Zero-point energy of ⁷⁴Ge³²S⁺ from local energies

The ²Σ⁺ state of ⁷⁴Ge³²S⁺, not rotating and with electron spin ignored, is modelled in cm⁻¹ on the whole line by

H = −2.183 d²/dx² + V, V = 33080y² + 1700y⁴, y = 1 − e⁻ˣ < 1.

Here x = 1.7(r − 2.02) for a bond length r in Å, and the reduced mass 22.319 u gives the kinetic coefficient K = 2.183. V was fitted to CCSD(T)/def2-TZVPP energies from 1.84 to 2.32 Å (rms error 3 cm⁻¹ about its unrounded minimum) and made to keep a single well outside that range; the rounded numbers define H.

Enclose the lowest eigenvalue E₀, and test the spectroscopic formulas for ⁷⁴Ge³²S⁺ against it. All claims are about this model, not about experiment.

Bounds, including any figure marked "at least", are rounded outwards (lower ones down, upper ones up). Slacks and percentages come from the printed numbers.

Expanding, V = 33080(x² − x³ + 0.6347x⁴ + …). Perturbation theory then gives levels Y₀₀ + ωₑ(v + ½) − ωₑxₑ(v + ½)², with ωₑ = 2√(2.183·33080) = 537.451914, ωₑxₑ = 2.014722 and Dunham's constant Y₀₀ = 0.042070.

A Morse curve D(y − η)² has levels (2v + 1)√(KD)(1 − η) − K(v + ½)². With D = 33090 and η = 0, V minus that curve is about −10y² + 1700y⁴, which is at least −0.015 (lowest at y = −0.054). So

E₀ ≥ √(2.183·33090) − 2.183/4 − 0.015 ≥ 268.205.

For A = d/dx + W(y), H = K A†A + U with U = V − KW² + K(1 − y)dW/dy, so E₀ ≥ min U. A linear W repeats the Morse comparison. A term wy² in W keeps U bounded below for |w| < √(1700/2.183) = 27.9. Take

W = −0.5 + 123.125y,
U ≈ 268.2361 − 13.77y² + 1700y⁴.

U has minima 268.2082 at y = −0.064 and 268.2082 at y = 0.064, so E₀ ≥ 268.208. That removes 5.1% of the Morse bound's slack. It is still 0.056 under the best upper bound below, 268.2640569. In an uncertified grid solution the discarded K⟨A†A⟩ accounts for 3.3×10⁻⁵ cm⁻¹, and the rest is the mean of U above the bound.

From above, take φ = exp(−122.7x − 123.2e⁻ˣ). Integrating by parts, 246.4⟨yⁿ⁺¹⟩ = (1 − n)⟨yⁿ⟩ + n⟨yⁿ⁻¹⟩, so ⟨y⟩ = 0.004058, ⟨y²⟩ = 0.004058441558, ⟨y³⟩ = 1.647×10⁻⁵ and ⟨y⁴⟩ = 4.92792×10⁻⁵. The kinetic energy is 2.183·122.7/2, and

E₀ ≤ ⟨H⟩ ≈ 133.9270500 + 134.2532468 + 0.0837746, at most 268.264072.

The local energy Hφ/φ ≈ 268.4 − 54.1y² + 1700y⁴ has variance σ² = 0.025411. Also V ≥ 33100y² − 1, which puts E₁ above 800.5. Temple's inequality, E₀ ≥ ⟨H⟩ − σ²/(E₁ − ⟨H⟩), then lowers ⟨H⟩ by 0.025411/(800.5 − 268.264072) ≈ 0.0000477, to E₀ ≥ 268.264023.

Now multiply φ by a polynomial F(y). Any positive ψ gives Barta's bound E₀ ≥ min Hψ/ψ, which is the factorization with W = −ψ′/ψ; a linear program chooses F for it. Temple's bound uses the F of lowest energy (Ritz's). Each slack is the distance below 268.2640569, relative to the anharmonic shift |E₀ − ωₑ/2| = 0.462.

degree ≤ | Barta | slack | Temple | slack | Ritz (upper) | time
0 | 267.96 | 66% | 268.264023 | 0.0073% | 268.264072 | 200 ms
2 | 268.206 | 13% | 268.264026 | 0.0067% | 268.2640662 | 400 ms
4 | 268.209 | 12% | 268.2640562 | 0.00015% | 268.2640570 | 500 ms
6 | 268.2630 | 0.23% | 268.2640568 | 2.2×10⁻⁵% | 268.2640569 | 700 ms
8 | 268.264018 | 0.0084% | 268.2640568 | 2.2×10⁻⁵% | 268.2640569 | 1.3 s

Barta's certificate for degree ≤ 4 is F = 1 + 0.00017y + 0.038y² + 0.038y³ + 0.005y⁴. Its local energy dips to 268.2094 at y = −0.065 and 268.2098 at y = 0.059, while φ has an rms width of 0.064 in y. Sturm's theorem shows that neither F nor (H − 268.209)(Fφ)/φ has a root with y ≤ 1.

No Barta bound in the table passes Temple's for φ alone. For ⁷⁴Ge³²S⁺ the best enclosure is 268.2640568 ≤ E₀ ≤ 268.2640569 cm⁻¹. Hence ωₑ/2 = 268.726 is too high by at least 0.46, ωₑ/2 − ωₑxₑ/4 = 268.2223 is too low by at least 0.041 and ωₑ/2 − ωₑxₑ/4 + Y₀₀ = 268.264347 is too high by at least 0.00028.

Gaps and ratios use the printed bounds unless stated. Intermediate decimals and uncertified values are each rounded from full precision, but the tested formulas use the printed constants. The final lower bound is the table's at degree 6, and the worked certificates are lower rungs.